Heat-bath dynamics of the paths of a 4-state Markov chain

A doubly infinite sequence of the letters a, b, c, d is a stationary Markov chain, whose transition matrix is [[2,1,0,1], [2,0,2,0], [1,1,1,1], [1,0,2,1]]/4. At rate 1 each site is redrawn given all the others. Bound the generator's gap Δ in equilibrium.

All bounds are rounded outwards (lower ones down, upper ones up). The percentage width comes from the printed bounds, as does the percentage after “at least”, which is rounded down.

Minus the generator is H = Σhᵢ, with projectors hᵢ = 1 − (conditional average over site i). In each context, with a dot for that site, the odds of a:b:c:d are
4:2:0:1 in a·a
0:1:0:1 in a·c
2:0:0:1 in a·d
2:0:1:0 in b·a
1:0:1:0 in b·b b·d c·b
2:2:1:1 in c·a
0:2:1:2 in c·c
1:0:1:1 in c·d
2:0:2:1 in d·a
1:0:2:0 in d·b
0:0:1:1 in d·c
1:0:2:1 in d·d
Elsewhere its value is forced.
The moves connect all fillings of 2 or more sites, so only constants are invariant.

Path coupling gives Δ ≥ κ if a one-site difference between two copies always heals faster, by κ, than it spreads. The same update rule extends to forbidden configurations, so the copies may pass through those. The difference heals at rate 1, and spreads at the total variation by which it shifts a neighbour's law. When the site beyond is a, b, c, d, that is:
difference | left | right | worst total
a/b | 3/7, 1/6, 1/2, 4/15 | 3/7, 1/2, 1, 1/2 | 3/2
a/c | 4/7, 2/3, 1/3, 2/5 | 5/21, 1/2, 1/5, 1/3 | 7/6
a/d | 2/7, 1/6, 1/3, 3/20 | 16/35, 2/3, 1/2, 1/2 | 1
b/c | 1, 1/2, 4/5, 1/2 | 1/2, 0, 4/5, 1/3 | 9/5
b/d | 1/3, 0, 1/3, 1/4 | 4/15, 1/6, 1/2, 1/4 | 5/6
c/d | 2/3, 1/2, 7/15, 1/4 | 1/3, 1/6, 2/5, 1/6 | 16/15
So κ = 1 − 9/5 = −4/5, which fails.

H² is H plus anticommutators, and only nearby ones can be negative. They obey {hᵢ,hⱼ} ≥ −c(hᵢ + hⱼ), with c the largest canonical correlation below 1 between the two sites, given the rest. The leading cases, one for each nonzero value:
context | joint weights | c²
a··a | [[8,4,0,2], [4,0,2,0], [0,0,0,0], [2,0,2,1]] | 1470x² − 571x + 26 = 0, x = 0.336
a··b | [[4,0,0,0], [2,0,2,0], [0,0,0,0], [1,0,2,0]] | 29/84
a··c | [[0,2,0,2], [0,0,1,0], [0,0,0,0], [0,0,1,1]] | 24x² − 18x + 1 = 0, x = (9 + √57)/24
a··d | [[4,0,0,2], [2,0,2,0], [0,0,0,0], [1,0,2,1]] | 504x² − 184x + 9 = 0, x = (46 + √982)/252
b··b | [[2,0,0,0], [0,0,0,0], [1,0,1,0], [0,0,0,0]] | 2²/(2·2·3·1) = 1/3
b··d | [[2,0,0,1], [0,0,0,0], [1,0,1,1], [0,0,0,0]] | 2/9
c··a | [[4,2,0,1], [4,0,2,0], [2,2,1,1], [2,0,2,1]] | 14175x³ − 4833x² + 334x − 4 = 0, x = 0.252
c··c | [[0,2,0,2], [0,0,2,0], [0,2,1,2], [0,0,2,2]] | 600x² − 334x + 19 = 0, x = 0.492
d··b | [[2,0,0,0], [0,0,0,0], [2,0,2,0], [1,0,2,0]] | 1/4
d··c | [[0,1,0,1], [0,0,0,0], [0,2,1,2], [0,0,1,1]] | 480x² − 112x + 1 = 0, x = (14 + √166)/120
So c ≤ 0.831: H² ≥ (1 − 2c)H has coefficient −0.662 and fails.

The transfer matrix on a, b, c, d is [[2,1,0,1], [2,0,2,0], [1,1,1,1], [1,0,2,1]]/4. From (4x − 1)(x − 1)(16x² + 4x − 1) = 0 its top eigenvalue is 1, with left vector (22, 9, 14, 12) and right (1, 1, 1, 1). So P(aa) = 11/57, P(ab) = 11/114, P(ad) = 11/114, P(ba) = 3/38, P(bc) = 3/38, P(ca) = 7/114, P(cb) = 7/114, P(cc) = 7/114, P(cd) = 7/114, P(da) = 1/19, P(dc) = 2/19, P(dd) = 1/19.

Upper bounds. A test function Σₓe^(ikx)uₓ gives Δ ≤ f/S, its Dirichlet form over its variance, per site. Below, [w] is 1 where the string w occurs and 0 elsewhere. For u = [b] − [c] at k = π, f sums probability × rate × |change|² over one direction of each move that contributes: a(b→a)a 11/228 × 4/7 × 1; a(d→b)a 11/456 × 2/7 × 1; a(d→b)c 11/228 × 1/2 × 1; b(c→a)a 3/152 × 2/3 × 1; b(c→a)b 3/152 × 1/2 × 1; b(c→a)d 3/152 × 1/2 × 1; c(b→a)a 7/228 × 1/3 × 1; c(c→a)a 7/456 × 1/3 × 1; c(c→a)b 7/456 × 1/2 × 1; c(c→a)d 7/456 × 1/3 × 1; c(c→b)a 7/456 × 1/3 × 4; c(c→b)c 7/456 × 2/5 × 4; c(d→b)a 7/456 × 1/3 × 1; c(d→b)c 7/228 × 2/5 × 1; c(d→c)a 7/456 × 1/6 × 1; c(d→c)c 7/228 × 1/5 × 1; c(d→c)d 7/456 × 1/3 × 1; d(c→a)a 1/38 × 2/5 × 1; d(c→a)b 1/38 × 1/3 × 1; d(c→a)d 1/38 × 1/4 × 1; d(d→c)a 1/76 × 2/5 × 1; d(d→c)c 1/38 × 1/2 × 1; d(d→c)d 1/76 × 1/2 × 1. S is the Fourier sum of the covariances at all distances, and both come from unrounded values. The best few distinct bounds from each length of string, with k the best multiple of π/2 or π/3 for each u:
u | mean | covariance at distance 0, 1, … | k | S | f | Δ ≤
[a] | 22/57 | 770/3249, 143/3249, 517/25992 | 0 | 0.372 | 0.163 | 0.439
[b] | 3/19 | 48/361, −9/361, 21/1444 | π | 48/209 | 0.0975 | 0.425
[a] − [c] | 8/57 | 1988/3249, 563/3249, 485/12996 | 0 | 1.063 | 1117/2520 | 0.417
[b] − [c] | −5/57 | 1286/3249, −563/6498, 755/12996 | π | 2342/3135 | 1969/7980 | 0.331
[aa] | 11/57 | 506/3249, 385/6498, 143/12996 | 0 | 0.308 | 1382/5985 | 0.750
[ab] | 11/114 | 0.0872, −121/12996, 143/51984 | π | 43/380 | 271/3192 | 0.751
Optimizing u on 2, 3, 4, 5 sites (8, 25, 75, 229 parameters, 0.2 s) gives Δ ≤ 0.223, 0.2079, 0.20722, 0.20717 at k = π.

Lower bounds. Let εₘ be the least nonzero level of m consecutive terms with the worst fixed boundary. Terms more than 1 apart commute, so their products are ≥ 0, and ‖h‖ ≤ 1. Squaring the block and adding its translates, as Knabe did, then gives Δ ≥ (mεₘ − 1)/(m − 1), which no length below makes positive. Gosset and Mozgunov's weights j(m + 1 − j) on the terms give (35/32)(ε₅ − 1/7) at m = 5. A semidefinite program also finds a γ for which H² − γH splits into positive m-term pieces and positive distant products, so Δ ≥ γ.
m | largest matrix | εₘ ≥ | that boundary | Gosset–Mozgunov | unknowns in the program | γ | seconds
2 | 12 | 0.1695 | a…c | none | 29 | fails (≈ −0.00062) | 0.04
3 | 37 | 0.1890 | a…c | none | 377 | 0.188 | 0.2
4 | 112 | 0.1973 | a…c | none | 3826 | 0.20641 | 10
5 | 341 | 0.2000 | a…c | 1/16 | – | not run | 0.3

So 0.20641 ≤ Δ ≤ 0.20717, a width of 0.37% of the upper bound. The level ε₅ ≤ 0.2001, with 5, 12, 19, 40, 24% of its energy on successive terms, lies at least 3.0% below Δ: the ends put it inside the bulk gap.